Intermediate Hamiltonians for the cubic soft-core Coulomb potential

In the continuum in three dimensions, H = −½∇² + V(r) in atomic units, with V(r) = −1/(r³ + 8)^(1/3). Bound the lowest level E with ℓ = 0 and with ℓ = 1, by splitting off a solvable Coulomb Hamiltonian H₀ and projecting the rest on N functions. Errors, in brackets, are relative to the binding energy.

Bounds are rounded outwards (lower ones down, upper ones up), and the Sturmians' κ and Z in the safe direction. Errors come from the printed numbers.

Write H = H₀ + W with W > 0. By Cauchy–Schwarz, W ≥ Σ|i⟩(B⁻¹)ᵢⱼ⟨j| for any N functions, where Bᵢⱼ = ⟨i|1/W|j⟩. Bazley takes H₀'s lowest eigenstates, so the levels are bounded below by those of an N×N matrix, but capped at the first level of H₀ that is left out. Ritz's upper bound uses ⟨i|W|j⟩ in place of B⁻¹. Integrals and eigenvalues are enclosed in interval arithmetic, and errors are measured from the middle of a validated node count's interval. The tables give that matrix's lowest eigenvalue, the cap, and the resulting bounds.

For ℓ = 0, −0.219290498 < E < −0.219290497, and the next level is between −0.08217 and −0.08216. The base potential −1.05/r leaves W = 1.05/r − 1/(8 + r³)^(1/3). H₀'s levels begin −0.55125, −441/3200 and −49/800, and its first two reduced radial functions are r e^(−21r/20) and (1 − 21r/40)r e^(−21r/40). In the first, ⟨1/W⟩ ≈ 5.92131, whose inverse 0.168882 replaces ⟨W⟩ ≈ 0.662370. For N = 2, with normalized functions, B ≈ [[5.92131, −7.35338], [−7.35338, 90.0553]] and B⁻¹ ≈ [[0.187939, 0.0153460], [0.0153460, 0.0123573]].
N | matrix's lowest | cap | lower | Ritz | lower, next level
1 | −0.3824 | −441/3200 | −0.383 (75%) | 0.112 (151%) | −0.1379 (68%)
2 | −0.3643 | −49/800 | −0.365 (66%) | −0.184 (16%) | −0.1245 (52%)
3 | −0.3589 | −441/12800 | −0.359 (64%) | −0.188 (14%) | −0.1229 (50%)
4 | −0.3567 | −0.02205 | −0.357 (63%) | −0.189 (14%) | −0.1223 (49%)
6 | −0.3548 | −9/800 | −0.355 (62%) | −0.190 (13%) | −0.1218 (48%)

The deeper base −4.6/r, tuned for N = 6, has the levels −10.58, −2.645 and −529/450. In its lowest state, ⟨1/W⟩ ≈ 0.0744091, whose inverse 13.4392 replaces ⟨W⟩ ≈ 20.6616. For N = 2, with normalized functions, B ≈ [[0.0744091, −0.0299402], [−0.0299402, 0.330091]] and B⁻¹ ≈ [[13.9483, 1.26515], [1.26515, 3.14422]].
N | matrix's lowest | cap | lower | Ritz | lower, next level
1 | 2.859 | −2.645 | −2.65 (1110%) | 10.1 (4710%) | −2.65 (3130%)
2 | 0.0210 | −529/450 | −1.176 (436%) | 0.205 (193%) | −1.18 (1340%)
3 | −0.2093 | −0.66125 | −0.662 (202%) | −0.193 (12%) | −0.662 (706%)
4 | −0.22188 | −0.4232 | −0.424 (93%) | −0.2173 (0.91%) | −0.424 (416%)
6 | −0.22198 | −529/2450 | −0.2220 (1.2%) | −0.2176 (0.77%) | −0.216 (163%)
The cap sets the lower bound on E at N = 1, 2, 3 and 4.

Bound Coulomb states are not complete, but the Sturmians Sₙ, which are r e^(−κr) times Laguerre polynomials orthonormal in the weight 1/r, are. With a base −Z/r, they make H₀ + ½κ² diagonal, with entries κ(n + 1) − Z for n = 0, 1, …. Projecting W on Sₙ/r then proves E ≥ −½κ² if that diagonal plus B⁻¹ is positive, and no omitted entry is negative. Any Z ≥ 1 keeps W positive, and Z is taken about as large as the omitted entries allow. The Ritz column uses its own κ, at which −½κ² is its result. For N = 1, κ = 0.6641 and Z = 1.32 give the entries −0.6559 and 0.0082, and B⁻¹ ≈ 0.655951 lifts the first to 0.000051. For N = 2, κ = 0.6624 and Z = 1.98 give the entries −1.3176, −0.6552 and 0.0072. Then B ≈ [[0.73453945, −0.12918984], [−0.12918984, 0.84264193]], and the sum [[0.0815245, 0.214507], [0.214507, 0.564431]] has determinant 1.7×10⁻⁶.
N | κ | Z | lower | Sturmian Ritz | time
1 | 0.6641 | 1.32 | −0.2206 (0.60%) | −0.181 (17%) | 0.1 s
2 | 0.6624 | 1.98 | −0.219387 (0.044%) | −0.21894 (0.16%) | 0.3 s
3 | 0.662314 | 2.6 | −0.219330 (0.018%) | −0.219194 (0.044%) | 0.5 s
4 | 0.662271 | 3.3 | −0.219302 (0.0052%) | −0.219214 (0.035%) | 0.8 s
6 | 0.66225536 | 4.6 | −0.21929109 (0.00027%) | −0.2192822 (0.0038%) | 1.3 s
From below, one Sturmian beats the best result with six bound states.

For ℓ = 1, −0.108004086 < E < −0.108004085, and the next level is between −0.05043 and −0.05042. With the base −1.05/r, H₀'s levels begin −441/3200, −49/800 and −441/12800, and its first two reduced radial functions are r²e^(−21r/40) and (1 − 7r/40)r²e^(−7r/20). In the first, ⟨1/W⟩ ≈ 66.6669, whose inverse 0.0149999 replaces ⟨W⟩ ≈ 0.0414552. For N = 2, with normalized functions, B ≈ [[66.6669, −39.3374], [−39.3374, 227.804]] and B⁻¹ ≈ [[0.0167017, 0.00288407], [0.00288407, 0.00488776]].
N | matrix's lowest | cap | lower | Ritz | lower, next level
1 | −0.1228 | −49/800 | −0.123 (14%) | −0.096 (11%) | −0.0613 (22%)
2 | −0.1212 | −441/12800 | −0.122 (13%) | −0.1020 (5.6%) | −0.0563 (12%)
3 | −0.1207 | −0.02205 | −0.121 (12%) | −0.1030 (4.6%) | −0.0558 (11%)
4 | −0.1204 | −49/3200 | −0.121 (12%) | −0.1034 (4.3%) | −0.0557 (10%)
6 | −0.1202 | −441/51200 | −0.121 (12%) | −0.1037 (4.0%) | −0.0555 (10%)

The deeper base −3.7/r, tuned for N = 6, has the levels −1.71125, −1369/1800 and −0.4278125. In its lowest state, ⟨1/W⟩ ≈ 0.445667, whose inverse 2.24383 replaces ⟨W⟩ ≈ 2.97339. For N = 2, with normalized functions, B ≈ [[0.4456674, −0.1811497], [−0.1811497, 1.221690]] and B⁻¹ ≈ [[2.38774, 0.354049], [0.354049, 0.871036]].
N | matrix's lowest | cap | lower | Ritz | lower, next level
1 | 0.5326 | −1369/1800 | −0.761 (605%) | 1.27 (1280%) | −0.761 (1410%)
2 | −0.0598 | −0.4278125 | −0.428 (296%) | −0.030 (72%) | −0.428 (749%)
3 | −0.10596 | −0.2738 | −0.274 (154%) | −0.1044 (3.3%) | −0.274 (443%)
4 | −0.1080210 | −1369/7200 | −0.191 (77%) | −0.107928 (0.070%) | −0.191 (279%)
6 | −0.1080354 | −0.106953 | −0.108036 (0.030%) | −0.107972 (0.030%) | −0.1070 (112%)
The cap sets the lower bound on E at N = 1, 2, 3 and 4.

With Sturmians, the entries are κ(n + 2) − Z. For N = 1, κ = 0.4662 and Z = 1.39 give the entries −0.4576 and 0.0086, and B⁻¹ ≈ 0.457719 lifts the first to 0.00012. For N = 2, κ = 0.46496 and Z = 1.85 give the entries −0.92008, −0.45512 and 0.00984. Then B ≈ [[1.0809936, −0.081059377], [−0.081059377, 1.0727775]], and the sum [[0.0102662, 0.0702972], [0.0702972, 0.482351]] has determinant 0.000010.
N | κ | Z | lower | Sturmian Ritz | time
1 | 0.4662 | 1.39 | −0.10868 (0.63%) | −0.1048 (3.0%) | 0.2 s
2 | 0.46496 | 1.85 | −0.108094 (0.083%) | −0.10736 (0.60%) | 0.3 s
3 | 0.4648 | 2.3 | −0.108020 (0.015%) | −0.10786 (0.13%) | 0.6 s
4 | 0.4647752 | 2.7 | −0.1080080 (0.0036%) | −0.107973 (0.029%) | 0.7 s
6 | 0.4647679 | 3.7 | −0.10800461 (0.00049%) | −0.1080028 (0.0012%) | 1.5 s
From below, three Sturmians beat the best result with six bound states.